A particle in a wavy disc with the harmonic 3

A hard wall follows (ρ cos t, ρ sin t), with ρ = 1 + 0.05 cos 3t. Bound the lowest eigenvalue λ of the continuum −∇² inside.

Bounds, including those on the sums u and v, are rounded outwards (lower ones down, upper ones up). Percentages come from the printed bounds.

The area is 1.00125π, so Faber–Krahn gives λ ≥ 5.775. In polar coordinates, these two sums solve −∇²ψ = k²ψ exactly, for k = 2.4 and 2.42:

u = J₀(2.4r) + 0.32 J₃(2.4r) cos 3θ − 1.3 J₆(2.4r) cos 6θ + 42 J₉(2.4r) cos 9θ
v = J₀(2.42r) + 0.31 J₃(2.42r) cos 3θ − 1.2 J₆(2.42r) cos 6θ + 39 J₉(2.42r) cos 9θ

Along the part of the wall that symmetry doesn't repeat, with each term rounded to four decimals and left out if that gives zero:

t | r | u on the wall | v on the wall
0° | 1.050 | −0.0583 + 0.0705 − 0.0057 + 0.0008 = 0.0073 | −0.0686 + 0.0695 − 0.0055 + 0.0008 = −0.0038
10° | 1.043 | −0.0503 + 0.0602 − 0.0028 = 0.0071 | −0.0606 + 0.0594 − 0.0027 = −0.0039
20° | 1.025 | −0.0283 + 0.0335 + 0.0025 − 0.0006 = 0.0071 | −0.0386 + 0.0330 + 0.0024 − 0.0006 = −0.0038
30° | 1.000 | 0.0025 + 0.0044 = 0.0069 | −0.0079 + 0.0042 = −0.0037
40° | 0.975 | 0.0341 − 0.0299 + 0.0019 + 0.0004 = 0.0065 | 0.0237 − 0.0296 + 0.0018 + 0.0004 = −0.0037
50° | 0.957 | 0.0577 − 0.0497 − 0.0017 = 0.0063 | 0.0473 − 0.0491 − 0.0017 = −0.0035
60° | 0.950 | 0.0664 − 0.0564 − 0.0033 − 0.0003 = 0.0064 | 0.0561 − 0.0557 − 0.0032 − 0.0003 = −0.0031

A fine grid with a bound on the second derivative proves u ≥ 0.0062 and v ≤ −0.0031 on the whole wall. As v(0) = 1, a nodal domain of v lies inside, so λ ≤ 2.42² = 5.8564. If u were negative somewhere inside, that nodal domain would have the level 2.4², and so by Faber–Krahn an area of at least 1.004π. The area 1.00125π is too small. So u is positive, and by Barta λ ≥ 2.4² = 5.76, which falls short of the first bound. Linear programs for the coefficients, which must leave a margin for the gaps in the grid, give:

highest order | lower | upper | gap/upper | time
0 | 5.24 | 6.41 | 18% | 0.2 s
3 | 5.783 | 5.863 | 1.4% | 0.3 s
6 | 5.817 | 5.828 | 0.19% | 0.3 s
12 | 5.82232 | 5.82278 | 0.0079% | 0.4 s

The best lower bound, 5.82232, beats Faber–Krahn by 0.82%.